Closed-walk bounds for the Γ-matrix Kitaev model on the stacked triangular kagome lattice, K = (1, 1, 1, 1)

Eight-level systems, each with seven anticommuting Hermitian matrices Γ that square to 1, sit on the infinite stacked triangular kagome lattice (identical layers directly above each other). Its 3D cell has nine sites (A1 to A3, B1 to B6), and B5(0,−1,0) is B5 shifted by (0,−1,0) cells. Each cell's 27 bonds form four symmetry classes:
class 1, K₁ = 1: A1–B1, A1–B3, A1–B5(0,−1,0), A1–B6(0,−1,0), A2–B1, A2–B2, A2–B4, A2–B5, A3–B2, A3–B3, A3–B4(−1,0,0), A3–B6(−1,0,0) (in a layer, making sheets)
class 2, K₂ = 1: B1–B2, B1–B3, B2–B3, B4–B5, B4–B6, B5–B6 (in a layer, making triangles)
class 3, K₃ = 1: A1–A1(0,0,1), A2–A2(0,0,1), A3–A3(0,0,1) (between layers, making chains)
class 4, K₄ = 1: B1–B1(0,0,1), B2–B2(0,0,1), B3–B3(0,0,1), B4–B4(0,0,1), B5–B5(0,0,1), B6–B6(0,0,1) (between layers, making chains)
A site uses a different Γ for each of its bonds in H = Σ K ΓᵢΓⱼ. Bound the ground-state energy per site, e, without assuming a flux sector.

Bounds are rounded outwards (lower ones down, upper ones up), and any percentage after “over” down. Gaps come from the printed bounds.

Kitaev's mapping turns H into free Majorana fermions with conserved bond signs uᵢⱼ = −uⱼᵢ = ±1. For the best signs, e = −⟨|ε|⟩/2, averaged over the eigenvalues ε of Mᵢⱼ = iKuᵢⱼ. Row sums show |ε| ≤ 6. The moments μₙ = ⟨εⁿ⟩ count closed walks, and odd loops cancel against their reverses. Let w₁, w₂, w₃ be the mean product of iu around these loops, from −1 (π flux) to 1:
w₁: A1–B1–B1(0,0,1)–A1(0,0,1), twelve squares a cell
w₂: A1–B1–B2–B3, six squares a cell
w₃: B1–B2–B2(0,0,1)–B1(0,0,1), six squares a cell
With ΣK² = 6 at A1 and 6 at B1,
  μ₂ = 6
  μ₄ = 66 + (32/3)w₁ + (16/3)w₂ + (16/3)w₃
  μ₆ = 2612/3 + 320w₁ + 152w₂ + 160w₃ + (584/3)v
where −1 ≤ v ≤ 1 averages the 146 further loops a cell that 6 steps can trace.

Cauchy–Schwarz gives e ≥ −√μ₂/2 ≥ −1.2248. An even polynomial that touches t = |ε| from above at 2 and 4 uses more:
  2816 + 1200t² − 48t⁴ + t⁶ − 3456t = (t − 2)²(t − 4)²(44 + 12t + t²) ≥ 0.
Averaging gives 3456⟨|ε|⟩ ≤ 23156/3 − 192w₁ − 104w₂ − 96w₃ + (584/3)v, which is at most 24916/3, at w₁ = −1, w₂ = −1, w₃ = −1 and v = 1. So e ≥ −6229/5184 > −1.2016.

For a trial sector, take u = 1 along each bond as listed, but −1 on B1–B3, B4–B6, A1–A1(0,0,1), A2–A2(0,0,1), A3–A3(0,0,1), B1(0,0,1)–B2(0,0,1), B2(0,0,1)–B3(0,0,1), B4(0,0,1)–B5(0,0,1), B5(0,0,1)–B6(0,0,1), B1(0,0,1)–B1(0,0,2), B2(0,0,1)–B2(0,0,2), B3(0,0,1)–B3(0,0,2), B4(0,0,1)–B4(0,0,2), B5(0,0,1)–B5(0,0,2) and B6(0,0,1)–B6(0,0,2), repeated by (1,0,0), (0,1,0) and (0,0,2). Then w₁ = −1, w₂ = −1 and w₃ = −1, and this sector has μ₄ = 134/3 and μ₆ = 1108/3. Hölder's inequality gives e ≤ −√(μ₂³/μ₄)/2 ≤ −1.0995, and polynomials under |ε| of degree 8 and 32 give −1.1563 and −1.1742. An uncertified band sum is −1.1749.

Any even polynomial above |ε| on [0, 6] bounds e from below once every loop is given its worst flux. A linear program picks one of each degree, and Sturm's theorem checks it. The last two columns describe the uncertified optimum, and like the gap they use the loop relations.
degree | loop types | e ≥ | with loop relations | relative gap to −1.1742 | touches at t | w₁, w₂, w₃
2 | 0 | −1.2248 | −1.2248 | 4.3% | 2.4 | –
4 | 3 | −1.2122 | −1.2122 | 3.2% | 2.4, 6.0 | −1, −1, −1
6 | 17 | −1.1998 | −1.1839 | 0.83% | 1.8, 3.1 | −0.96, −0.96, −0.96
8 | 97 | −1.1998 | −1.1825 | 0.71% | 1.7, 2.9, 6.0 | −1, −1, −1
The 1238 loop relations at degree 8 are among the linear inequalities that follow when two loops' signs fix that of a third.

The best lower bound is the table's entry for degree 8 with loop relations, from a separate polynomial that isn't printed. So −1.1825 ≤ e ≤ −1.1742. At degree 8 with the loop relations, w₁ ≥ −0.7 would force e ≥ −1.1741, so over 85% of those squares have π flux; and w₂ ≥ −0.53 would force e ≥ −1.1740, so over 76% of those squares have π flux; and w₃ ≥ −0.62 would force e ≥ −1.1739, so over 81% of those squares have π flux.